Enclosing the natural occupation numbers of H₂CTi⁺

H₂CTi⁺ is planar (yz), with C–Ti in that order along the twofold axis z. It has C–H = 1.11 Å, C–Ti = 1.83 Å and ∠HCTi = 123°. Ĥ is the Coulomb Hamiltonian of 9 electrons (20 more are frozen) in 9 orbitals: 7a₁² 3b₂² 8a₁² 3b₁² 1a₂¹ of Hartree–Fock (ROHF) in def2-TZVP, and the lowest 4 of the 7 virtual combinations closest to the MINAO space. Its rounded integrals define a finite-basis problem, not the continuum one. Energies are in mEh, with totals counted from E(ROHF) = −887.102 Eh. The spin-averaged Fock levels are 7a₁ −1020 (59% on C), 3b₂ −718 (59% on C), 8a₁ −605 (65% on C), 3b₁ −485 (51% on Ti), 1a₂ −305 (100% on Ti), 9a₁ −177 (98% on Ti), 4b₂ −36 (95% on Ti), 10a₁ −26 and 4b₁ −26. Percentages are uncertified weights of orbitals on sets of like atoms and, below, of vectors in excitations i → a of the ROHF determinant (only the largest are listed).

ψ is the lowest of 2196 ²A₂ states (in C₂v), and n₁ ≥ … ≥ n₉ are the eigenvalues of its spin-summed one-electron density matrix. Given sharp floors L under its energy and β under the next level, bound them from the energies E and occupations of trial states φ: configuration interaction with at most a given number of unpaired electrons, the seniority. Bounds are rounded outwards. Widths are taken from the printed bounds; other table entries, intermediate steps and diagnostics use unrounded values.

As an exception, sums of occupations come from their rounded bounds. The margin (±) from Weyl's inequality is rounded up.

The second ²A₂ level (76% 3b₁ 1a₂ → 4b₂ 10a₁), rounded down, is β = 0. A verified Cholesky factorization of Ĥ − β plus a rank-one term proves that only ψ lies below it (this step needs the whole matrix, and is not timed below). A converged Temple bound gives L ≈ −57.8544. By Eckart, the angle between φ and ψ has sin²θ ≤ (E − L)/(β − L). Half of any orbital's occupation is a probability, sin²α, and no measurement separates two states by more than their angle, so α moves by at most θ. By min–max this holds for each n_k.

Seniority 3 lies 3.0625 above L, so θ ≤ arcsin √(3.0625/57.854) ≈ 0.2322. Its n₆ = 0.2172 has α = 0.3358, so ψ's lies between 2 sin²(0.3358 − θ) and 2 sin²(0.3358 + θ), in [0.021, 0.579]. Its n₄ = 1.7413 has α = 1.2029, so ψ's lies between 2 sin²(1.2029 − θ) and 2 sin²(1.2029 + θ), in [1.362, 1.964]. Weyl's inequality with the trace distance gives only n₆ = 0.2172 ± 0.461, which does not even prove it positive. The last column divides by the uncertified true n₆ = 0.208.
φ | dimension | ms to find φ | E − L | θ ≤ | true θ (uncertified) | n₄ of φ | of ψ | n₆ of φ | of ψ | width/n₆
ROHF | 1 | <0.1 | 57.9 | no bound | – | – | – | – | – | –
seniority 1 | 70 | 0.3 | 8.97 | 0.405 | 0.26 | 1.8069 | [1.129, 2] | 0.1926 | [0, 0.871] | 4.2
seniority 3 | 1030 | 110 | 3.06 | 0.233 | 0.098 | 1.7413 | [1.362, 1.964] | 0.2172 | [0.021, 0.579] | 2.7
seniority 5 | 1930 | 720 | 0.0345 | 0.0245 | 0.0068 | 1.7567 | [1.723, 1.788] | 0.2080 | [0.179, 0.239] | 0.29
seniority 7 | 2154 | 920 | 7.78×10⁻⁵ | 0.00116 | 0.00021 | 1.7568 | [1.7553, 1.7584] | 0.2079 | [0.2064, 0.2094] | 0.014

With seniority 7's θ ≤ 0.00116:
occupation | φ's natural orbital | in φ | α | in ψ
n₁ | 98% 7a₁ | 1.9991 | 1.5499 | [1.99902, 1.99922]
n₂ | 100% 3b₂ | 1.9957 | 1.5244 | [1.99548, 1.99592]
n₃ | 98% 8a₁ | 1.9943 | 1.5175 | [1.99408, 1.99458]
n₄ | 100% 3b₁ | 1.7568 | 1.2146 | [1.7553, 1.7584]
n₅ | 100% 1a₂ | 0.9654 | 0.7681 | [0.9630, 0.9678]
n₆ | 100% 4b₁ | 0.2079 | 0.3283 | [0.2064, 0.2094]
n₇ | 100% 4b₂ | 0.0401 | 0.1421 | [0.0394, 0.0408]
n₈ | 94% 10a₁ | 0.0381 | 0.1385 | [0.0374, 0.0388]
n₉ | 94% 9a₁ | 0.0025 | 0.0351 | [0.00230, 0.00264]

The weak occupations, from n₆ on, add up to [0.2855, 0.2917], while 9 less the others gives [0.2840, 0.2932]. Between 0.02 and 1.98, a common rule for choosing active orbitals, lie n₄ to n₈, and provably no others. Lowering L by 0.1 would widen n₆ to [0.159, 0.262], by 1 to [0.077, 0.393] and by 10 to [0, 0.875].

Varying C–Ti, with new orbitals, seniority 7 gives:
C–Ti | E − L | β − L | θ ≤ | n₄ of φ | of ψ | n₆ of φ | of ψ
1.60 Å | 3.24×10⁻⁵ | 119 | 0.000523 | 1.9129 (3b₁) | [1.91250, 1.91336] | 0.0815 (4b₁) | [0.08109, 0.08192]
1.83 Å | 7.78×10⁻⁵ | 58 | 0.00116 | 1.7568 (3b₁) | [1.7553, 1.7584] | 0.2079 (4b₁) | [0.2064, 0.2094]
2.00 Å | 0.000203 | 48 | 0.00206 | 1.6606 (3b₁) | [1.6575, 1.6638] | 0.2657 (4b₁) | [0.2629, 0.2686]
2.20 Å | 0.000250 | 44 | 0.00239 | 1.5908 (3b₁) | [1.5869, 1.5947] | 0.2992 (4b₁) | [0.2958, 0.3027]

So n₆ rises at each step from 1.60 Å to 2.20 Å.